Ground-state bootstrap of a chain of quartic oscillators

On the whole of ℝ³, with ħ = 1, H = ½(p_x² + p_y² + p_z²) + V and
  V = (x² + y² + z²) + 0.1(x⁴ + y⁴ + z⁴) + 0.25[(x² − y²)² + (y² − z²)²].
Bound the ground energy E₀ on both sides.

Bounds, including derived ones, are rounded outwards (lower ones down, upper ones up). Widths and growth factors come from the printed numbers, and keep two significant digits.

Expanded, V = 0.35x⁴ − 0.5x²y² + 0.6y⁴ − 0.5y²z² + 0.35z⁴ + x² + y² + z². The ground state is invariant under z → −z, y → −y, x → −x and (x, z) → (z, x). The partial derivatives of V are
  V_x = 1.4x³ − xy² + 2x
  V_y = −x²y + 2.4y³ − yz² + 2y
  V_z = −y²z + 1.4z³ + 2z
Stationarity, ⟨[H, O]⟩ = 0, gives
  O = xp_x: ⟨p_x²⟩ = 1.4⟨x⁴⟩ − ⟨x²y²⟩ + 2⟨x²⟩
  O = yp_y: ⟨p_y²⟩ = −⟨x²y²⟩ + 2.4⟨y⁴⟩ − ⟨y²z²⟩ + 2⟨y²⟩
So E₀ = ⟨ε⟩, with ε = 1.05x⁴ − 1.5x²y² + 1.8y⁴ − 1.5y²z² + 1.05z⁴ + 2x² + 2y² + 2z².

Every state has ⟨O†O⟩ ≥ 0, and the ground state also has ⟨O†[H, O]⟩ ≥ 0, as O cannot lower its energy. For O = ∂_x + W, with a polynomial W, these are ⟨P⟩ ≥ 0 and ⟨N⟩ ≥ 0, where
  P = xV_x + W² − W_x, N = ½V_xx − 2WV_x + 0.5|∇W|², and likewise in the other variables.

From below:
  O = ∂_x + 1.5x: P₁ = 1.4x⁴ − x²y² + 4.25x² − 1.5
  O = ∂_y + 1.5y: P₂ = −x²y² + 2.4y⁴ − y²z² + 4.25y² − 1.5
  O = ∂_z + 1.5z: P₃ = −y²z² + 1.4z⁴ + 4.25z² − 1.5
  ε − 0.5P₁ − 0.5P₂ − 0.5P₃ = 0.35x⁴ − 0.5x²y² + 0.6y⁴ − 0.5y²z² + 0.35z⁴ − 0.125x² − 0.125y² − 0.125z² + 2.25
This equals 2.12 + vᵀGv, where the positive pivots of G's Gaussian elimination show that it is a sum of squares:
  v = (z², y², x², 1), G = [0.35, −0.25, 0, −0.0625; −0.25, 0.6, −0.25, −0.0625; 0, −0.25, 0.35, −0.0625; −0.0625, −0.0625, −0.0625, 0.13], pivots ≈ 0.35, 0.42, 0.20, 0.013
Hence E₀ ≥ 2.12.

From above:
  O = ∂_x + 1.8x: N₄ = −5.04x⁴ + 3.6x²y² − 5.1x² − 0.5y² + 2.62
  O = ∂_y + 2.1y: N₅ = 4.2x²y² − 10.08y⁴ + 4.2y²z² − 0.5x² − 4.8y² − 0.5z² + 3.205
  O = ∂_z + 1.8z: N₆ = 3.6y²z² − 5.04z⁴ − 0.5y² − 5.1z² + 2.62
  −ε − 0.34N₄ − 0.29N₅ − 0.34N₆ = 0.6636x⁴ − 0.942x²y² + 1.1232y⁴ − 0.942y²z² + 0.6636z⁴ − 0.121x² − 0.268y² − 0.121z² − 2.71105
This equals −2.84 + vᵀGv:
  v = (z², y², x², 1), G = [0.6636, −0.471, 0, −0.0605; −0.471, 1.1232, −0.471, −0.134; 0, −0.471, 0.6636, −0.0605; −0.0605, −0.134, −0.0605, 0.12895], pivots ≈ 0.66, 0.79, 0.38, 0.012
Hence E₀ ≤ 2.84.

Give weight 1 to x, y and z and weight 2 to each momentum. Both conditions, for all O up to a total weight, and stationarity, for products of two such O, form a semidefinite program in the moments. Its least and greatest ⟨H⟩ bound E₀, and its duals are checked exactly. The width between the bounds is relative to the zero-point energy, E₀ − min V ≈ 2.39.

constraints | free moments | lower | upper | width | seconds
⟨V⟩ with position moments only | 6 | 0 | none | — | 0.02
weight 2, without ⟨O†[H, O]⟩ ≥ 0 | 6 | 2.15 | none | — | 0.04
weight 2 (13 operators) | 6 | 2.15 | 2.83 | 0.28 | 0.06
weight 3 (32 operators) | 14 | 2.3918 | 2.409 | 0.0072 | 0.2
weight 4 (71 operators) | 27 | 2.3929268 | 2.39309 | 6.8×10⁻⁵ | 0.3
weight 5 (140 operators) | 49 | 2.39293562 | 2.39293580 | 7.5×10⁻⁸ | 1

Trial states give E₀ ≤ 2.3945 (Hartree product) and E₀ ≤ 2.39293566 (24 oscillator states a variable). The bootstrap's upper bound passes the first at weight 4.

With constraints left out at weight 4, each bound's distance from the opposite end of the best interval, [2.39293562, 2.39293566], grows by the factor in brackets:

restriction | lower | upper
momenta appear in no product | 2.3886 (×490) | 2.83 (×2800)
no product of two momenta | 2.392884 (×5.8) | 2.39312 (×1.2)
no O above weight 2 mixes variables | 2.382 (×1200) | 2.418 (×160)
no O above weight 2 mixes three variables | 2.3929265 (×1.0) | 2.39310 (×1.1)
⟨O†O⟩ only to weight 3 | 2.3919 (×120) | 2.3961 (×20)

The same constraints bound other means. The further columns are uncertified.

mean of | certified at weight 4 | a loose optimum at weight 2, without ⟨O†[H, O]⟩ ≥ 0 | Hartree product state
x² | [0.29501, 0.29513] | 0.34 | 0.29
y² | [0.27823, 0.27847] | 0.34 | 0.28
x²y² | [0.08529, 0.08541] | 0.12 | 0.082
x²z² | [0.08712, 0.08726] | 0.12 | 0.087
x⁴ | [0.24796, 0.24816] | 0.12 | 0.25
p_x² | [0.85201, 0.85214] | 0.73 | 0.85

The covariance of x² and y² is in [0.00310, 0.00333], so they are correlated. O = x − 0.04x³ + 0.03xy² has zero mean, ⟨O[H, O]⟩ ≤ 0.4747 and ⟨O²⟩ ≥ 0.2806, so E₁ − E₀ ≤ 1.692 (diagonalization gives 1.690). The harmonic approximation min V + ½Σω, with min V ≈ 0 and ω ≈ 1.41, 1.41, 1.41, gives 2.115, which is provably too low.